A particle in a convex pentagon

The vertices are A(1, 0), B(2, 0), C(5, 1), D(4, 3) and E(0, 1). Bound the lowest eigenvalue λ of the continuum −∇² with hard walls.

Bounds are rounded outwards (lower ones down, upper ones up), and mean energies are rounded up. Gaps and errors come from the printed bounds.

Each side has a linear function d that vanishes on it, and a point's distance from it is d/|∇d|.

side | function | length | value at (7/2, 3/2) | length/distance
AB | d₁ = y | 1 | 3/2 | 2/3
BC | d₂ = 3y + 2 − x | √10 | 3 | 10/3
CD | d₃ = 11 − 2x − y | √5 | 5/2 | 2
DE | d₄ = x + 2 − 2y | 2√5 | 5/2 | 4
EA | d₅ = x + y − 1 | √2 | 4 | 1/2

The area is S = 8, the perimeter P = 12.285, and the last column adds up to Q = 10.500. As 5d₂ + d₃ + 7d₄ = 35, the inradius is R ≤ 35/(5√10 + √5 + 7√5) ≤ 1.039. With j = 2.4048255… the first zero of J₀, the classical inequalities for convex regions give:

name | inequality | bound
Hersch | λ ≥ (π/2R)² | 2.285
Makai | λ ≥ (πP/4S)² | 1.454
Faber–Krahn | λ ≥ πj²/S | 2.271
Pólya–Szegő | λ ≤ j²Q/2S | 3.796
Pólya | λ ≤ (πP/2S)² | 5.819

Next, |∇ψ|² = (1/2)(∂yψ)² + (1/3)(∂xψ − ∂yψ)² + (1/6)(2∂xψ + ∂yψ)². The longest chords in these directions are (7/3)×(0, 1) (between D and (4, 2/3)), (5/3)×(1, −1) (between C and (10/3, 8/3)) and 2×(2, 1) (between E and D). On a chord t×v, the squared derivative along v costs at least π²/t², so λ ≥ π²(9/98 + 3/25 + 1/24) ≥ 2.501.

Barta's bound is the infimum of −∇²φ/φ for a positive φ. With φ = d₁^0.1 d₂^0.9 d₃ d₄ d₅^0.8 that ratio is

0.09/d₁² + 0.9/d₂² + 0.32/d₅² − 0.54/(d₁d₂) + 0.2/(d₁d₃) + 0.4/(d₁d₄) − 0.16/(d₁d₅) + 1.8/(d₂d₃) + 12.6/(d₂d₄) − 2.88/(d₂d₅) + 4.8/(d₃d₅) + 1.6/(d₄d₅).

Exact Bernstein coefficients on 36 triangles show it to be at least 2.44. At (3.1, 1.4), where d = (1.4, 3.1, 3.4, 2.3, 3.5), it is 2.449. This bound is at least as good as Hersch's.

Crouzeix–Raviart elements prove λ₂ ≥ 5.06, so Temple's bound is mean − variance/(5.06 − mean). The trial states are d₁d₂d₃d₄d₅ times a polynomial. The mean energy and variance below belong to the polynomial that is best for Temple, and Rayleigh's upper bound has its own.

degree | terms | mean | variance | Temple | Rayleigh | gap/Rayleigh | time
0 | 1 | 4.055 | 13.2 | no bound | 4.055 | – | 5 ms
1 | 3 | 3.462 | 2.936 | 1.624 | 3.413 | 52% | 5 ms
2 | 6 | 3.388 | 2.019 | 2.180 | 3.292 | 34% | 7 ms
4 | 15 | 3.637 | 1.022 | 2.918 | 3.234 | 9.8% | 10 ms
6 | 28 | 3.651 | 0.770 | 3.104 | 3.220 | 3.6% | 20 ms
8 | 45 | 3.635 | 0.687 | 3.152 | 3.2146 | 1.9% | 30 ms

Lehmann–Goerisch with 546 quintic finite-element functions gives 3.210833 ≤ λ ≤ 3.210835. Measured from the latter, Temple's error at degree 8 is about 16 times Rayleigh's. At B, with 161.6°, ψ grows as r^1.11, but these polynomials as r².